Order of two Bloch levels at K in a hexagonal lattice with space group P6̄m2

A particle in the infinite continuum has H = −∇² + V, with

V = −0.05 C₁ + 0.05 C₂
C₁ = sin x − sin y − sin(x − y)
C₂ = [sin x − sin y − sin(x − y)] cos z

The coordinates are the phases bᵢ·r of the cell's reciprocal basis, so ∇² = ∂x² + ∂x∂y + ∂y² + 0.25∂z², with energies in units of ħ²b₁²/2m. Reciprocal vectors G = (h, j, l) have integer entries, and |G|² = h² + hj + j² + 0.25l².

At Bloch vectors ±k, with k = (1/3, 1/3, 0), sector A is even under (x, y, z) → (−y, −x, z) and (−y, x − y, −z). Sector B is odd under (−y, −x, z) and (−x + y, −x, −z). Bound their lowest levels, E_A and E_B, and Δ = E_B − E_A.

Bounds and percentage ranges are rounded outwards (lower limits down, upper ones up), and each term in a sum's upper bound is rounded up. Percentages, and bounds on Δ for this V, come from the printed numbers.

Term by term V ≥ −(0.05×3 + 0.05×3) = −0.3, and subdividing the cell proves V ≥ v = −0.26.

Sector A has symmetrized waves of kinetic energy 1/3, 7/12, 4/3, …, of which three are needed.

function | kinetic energy t | mean square
f₁ = cos(2x/3 − y/3) + cos(x/3 − 2y/3) + cos(x/3 + y/3) | 1/3 | 3/2
f₂ = sin(5x/3 − 4y/3) − sin(5x/3 − y/3) + sin(4x/3 − 5y/3) − sin(4x/3 + y/3) − sin(x/3 − 5y/3) + sin(x/3 + 4y/3) | 7/3 | 3
f₃ = [sin(5x/3 − 4y/3) − sin(5x/3 − y/3) + sin(4x/3 − 5y/3) − sin(4x/3 + y/3) − sin(x/3 − 5y/3) + sin(x/3 + 4y/3)] cos z | 31/12 | 3/2

C₁f₁ = −(1/2) f₂
C₂f₁ = −(1/2) f₃
Vf₁ = 0.025 f₂ − 0.025 f₃

So f₁ has energy θ = 1/3, and squared couplings (after normalization) w₂ = 0.025²×2 = 0.00125 and w₃ = 0.025² = 0.000625. W = V − v is nonnegative with mean 0.26 in f₁, so Cauchy–Schwarz gives W ≥ |Wf₁⟩⟨Wf₁|/⟨f₁, Wf₁⟩ (Aronszajn). This rank-one term lifts the lowest level of −∇² + v from 11/150 to at least E, for any E between that and the next level, 97/300, at which Σ w/(t + v − E) ≤ 0.26²/(E − 11/150) − 0.26. At E = 0.323 the left side is 0.00125/(5251/3000) + 0.000625/(6001/3000) ≤ 0.0008 + 0.0004 = 0.0012 and the right is at least 0.0107, so E_A ≥ 0.323. V averages 0 in f₂, so f₁ + u f₂ has energy (1/3 + 0.1 u + (14/3) u²)/(1 + 2 u²), and u = −0.012 gives E_A ≤ 0.333.

Sector B starts at t = 7/12, 4/3, 19/12, …, of which three are needed.

function | t | mean square
g₁ = [sin(2x/3 − y/3) − sin(x/3 − 2y/3) − sin(x/3 + y/3)] sin z | 7/12 | 3/4
g₂ = [cos(5x/3 − 4y/3) − cos(5x/3 − y/3) − cos(4x/3 − 5y/3) + cos(4x/3 + y/3) + cos(x/3 − 5y/3) − cos(x/3 + 4y/3)] sin z | 31/12 | 3/2
g₃ = [cos(5x/3 − 4y/3) − cos(5x/3 − y/3) − cos(4x/3 − 5y/3) + cos(4x/3 + y/3) + cos(x/3 − 5y/3) − cos(x/3 + 4y/3)] sin 2z | 10/3 | 3/2

C₁g₁ = (1/2) g₂
C₂g₁ = (1/4) g₃
Vg₁ = −0.025 g₂ + 0.0125 g₃

Here θ = 7/12, and w₂ = 0.025²×2 = 0.00125 and w₃ = 0.0125²×2 = 0.0003125. Now W has mean 0.26, and E = 0.5824 lies between 97/300 and 161/150. The sum is 0.00125/(13057/7500) + 0.0003125/(9341/3750) ≤ 0.00072 + 0.00013 = 0.00085, against 0.26²/(1943/7500) − 0.26 ≥ 0.00093, so E_B ≥ 0.5824. V averages 0 in g₂, so g₁ + u g₂ has energy (7/12 − 0.1 u + (31/6) u²)/(1 + 2 u²), and u = 0.012 gives E_B ≤ 0.5828.

So far 0.2494 ≤ Δ ≤ 0.2598, which already puts A lower. Now let P project on a sector's n functions of least kinetic energy, listed above or not. Ritz's upper bound ignores the rest. Schur's lower bound keeps the couplings to them, but lowers V to −0.26 among them. Aronszajn's lowers W = V + 0.26 ≥ 0 to WP(PWP)⁻¹PW, and also bounds the second level, which Temple's inequality needs.

sector | n | Ritz (upper) | Schur | Aronszajn | Temple | (upper − best lower)/splitting | time
A | 1 | 0.334 | 0.323 | 0.323 | no bound | 4.4% | 4 ms
A | 4 | 0.3334 | 0.3322 | 0.3323 | 0.3257 | 0.44% | 3 ms
A | 11 | 0.33242637 | 0.33242569 | 0.33242570 | 0.33241371 | 0.00027% | 3 ms
B | 1 | 0.58334 | 0.58248 | 0.58249 | 0.58014 | 0.34% | 3 ms
B | 3 | 0.58334 | 0.58248 | 0.58249 | 0.58124 | 0.34% | 3 ms
B | 7 | 0.58271 | 0.58258 | 0.58258 | 0.58228 | 0.052% | 3 ms
B | 18 | 0.58259356 | 0.58259331 | 0.58259331 | 0.58259184 | 0.00010% | 4 ms

Hence 0.25016694 ≤ Δ ≤ 0.25016786, and A is lower. Among all the levels at this k (uncertified), E_A is band 2.

First-order perturbation theory gives Δ = 0.25. Second order gives 1/3 − 0.00125/2 − 0.000625/2.25 ≈ 0.3324306 for A, which is provably too high, by 0.0016% to 0.0020% of |Δ|. For B it gives 7/12 − 0.00125/2 − 0.0003125/2.75 ≈ 0.5825947, which is provably too high, by 0.00045% to 0.00056% of |Δ|.

With λV in place of V, the two unrounded second-order sums predict Δ ≈ 0.25 + 0.0001641 λ².

λ | predicted | certified Δ
−1 | 0.250 | [0.250, 0.251]
0.25 | 0.250 | [0.250, 0.251]
0.5 | 0.250 | [0.250, 0.251]
1 | 0.250 | [0.250, 0.251]
2 | 0.251 | [0.250, 0.251]
4 | 0.253 | [0.253, 0.254]